The quadrupole moment Θ_zz of RbF from density matrices under an energy cap

RbF has a bond of 2.35 Å, with z pointing from Rb to F. Ĥ is the Coulomb Hamiltonian of 8 electrons (10 more are frozen) in 7 orbitals: 4σ² 5σ² 2π⁴ of Hartree–Fock (RHF) in def2-TZVP (whose core potential replaces a further 28 electrons, not counted in the labels), and the span of their 3 most occupied MP2 natural virtuals. Its rounded integrals define a finite-basis problem, not the continuum one. Energies are in mEh, with totals counted from E(RHF) = −123.319 Eh. The Fock levels are 4σ −778, 5σ −402, 2π −400, 3π 1210 and 6σ 1315. Percentages are uncertified weights of vectors in excitations i → a of the RHF determinant (only the largest are listed).

ψ is the lowest of 142 ¹A₁ states (in C₂v), and A is the quadrupole moment Θ_zz, ½Σq(3z² − r²) over all charges q, about the centre of nuclear charge (in ea₀²). Operators are projected on these states. Enclose ⟨A⟩ in ψ by semidefinite programs over the 209 elements of the one- and two-electron density matrices, given the electron number N, the spin S and an upper bound U on the energy. Bounds are rounded outwards. Widths are taken from the printed bounds; other table entries, intermediate steps and diagnostics use unrounded values.

The one-electron matrix of A has the rounded eigenvalues −14.19, −13.15, −12.59 (×2), −10.23 (×2), −2.28, and the nuclei and frozen electrons add 69.14. Filling the unrounded ones from either end with 4 pairs gives A₋ = −35.9 ≤ A ≤ A₊ = −1.5. Shell by shell, RHF gives 69.137 (nuclei and frozen electrons) − 2×2.615 (4σ) − 2×13.328 (5σ) − 4×12.141 (2π) ≈ −11.31. Every state has ⟨O†O⟩ ≥ 0 for O ~ aa (D), a†a† (Q) and a†a (G), and ⟨O†O + OO†⟩ ≥ 0 for aaa (T1) and a†aa (T2). For O ~ a†a that keep its spin and spatial symmetry, the eigenstate ψ also obeys 5 Brillouin equations ⟨[Ĥ, O]⟩ = 0 (B) and, being the lowest, stability, ⟨[O†, [Ĥ, O]]⟩ ≥ 0 (St). So ⟨A⟩ lies between the extremes of A over all density matrices that pass these tests and have ⟨Ĥ⟩ ≤ U; no gap is needed. With U = −99.11, from full CI, verified dual solutions give these intervals, whose widths are in units of 0.0732, the distance from RHF's −11.3139 to the uncertified true −11.2407:
conditions | largest block | seconds | energy ≥ | ⟨A⟩ | width
D and occupations ≤ 2 | 12 | 0.10 | −3048 | [−27.8, −3.7] | 330
DQ | 12 | 0.13 | −608 | [−15.5, −8.7] | 93
DQG | 17 | 0.29 | −100.5 | [−11.38, −11.10] | 3.8
DQG + B | 17 | 0.28 | −100.5 | [−11.262, −11.212] | 0.68
DQG + T1 + T2 | 99 | 3.1 | −99.34 | [−11.30, −11.18] | 1.6
DQG + T1 + T2 + B | 99 | 2.9 | −99.34 | [−11.250, −11.230] | 0.27

B removes 82% of the DQG width. It cannot raise the energy bound, since the relaxed set is closed under orbital rotations. T1 and T2 take the distance from that bound to U from 1.39 to 0.23, for which a square-root law predicts a width of 0.28×√(0.23/1.39) ≈ 0.11; it is 0.12. Keeping occupations between 0 and 2, DQG + B gives [−11.277, −11.192] without D, [−11.30, −11.19] without Q and [−14.8, −9.5] without G.

On states of this N and S, with the squares O†O sorted by O's spin, the DQG certificates read, with rounded multipliers, A + 11.38 ⪰ 0.0502(U − Ĥ) + squares, whose mean in ψ includes 86% from singlet G, 6.9% from triplet G and 3.6% from singlet Q; and −11.10 − A ⪰ 0.0497(U − Ĥ) + squares, whose mean in ψ includes 87% from singlet G and 7.2% from triplet G. DQG's extreme one-electron density matrices (uncertified) differ most in:
element | of A | at the minimum | in ψ | at the maximum
5σ–6σ | 0.61 | −0.033 | −0.004 | 0.026
2π–3π | 0.92 | −0.019 | 0.004 | 0.029
4σ–6σ | 0.51 | −0.008 | 0.002 | 0.010
3π (one orbital) | −10.68 | 0.021 | 0.021 | 0.023
The minimum has |⟨[Ĥ, O]⟩| = 71 for the rotation of 2π into 3π, and a violated doublet T2 condition, led by a†(3π) a(3π) a(2π). The maximum has |⟨[Ĥ, O]⟩| = 74 for the rotation of 2π into 3π, and a violated doublet T2 condition, led by a†(6σ) a(6σ) a(5σ).

Looser caps give these intervals, beside the extremes over genuine states under the same cap:
cap U | all ¹A₁ states (uncertified) | DQG | DQG + B | DQG + B + St
none | – | [A₋, −1.5] | [−32.9, −2.3] | [−22.6, −4.0]
0 (RHF) | [−12.6, −10.1] | [−12.6, −10.0] | [−11.9, −10.8] | [−11.9, −10.8]
−95.5 (CISD) | [−11.46, −11.02] | [−11.51, −10.97] | [−11.29, −11.18] | [−11.29, −11.18]
−99.11 (full CI) | [−11.247, −11.235] | [−11.38, −11.10] | [−11.262, −11.212] | [−11.262, −11.212]

Under the RHF and CISD caps, DQG + B gives a narrower interval than perfect knowledge of which density matrices belong to states would. With no cap, B and St leave 54% of DQG's interval, and B alone 89%. The RHF value, −11.3139, is first excluded by DQG + B, and DQG + T1 + T2 + B proves that correlation in this space raises ⟨A⟩ by 0.063 to 0.084 ea₀².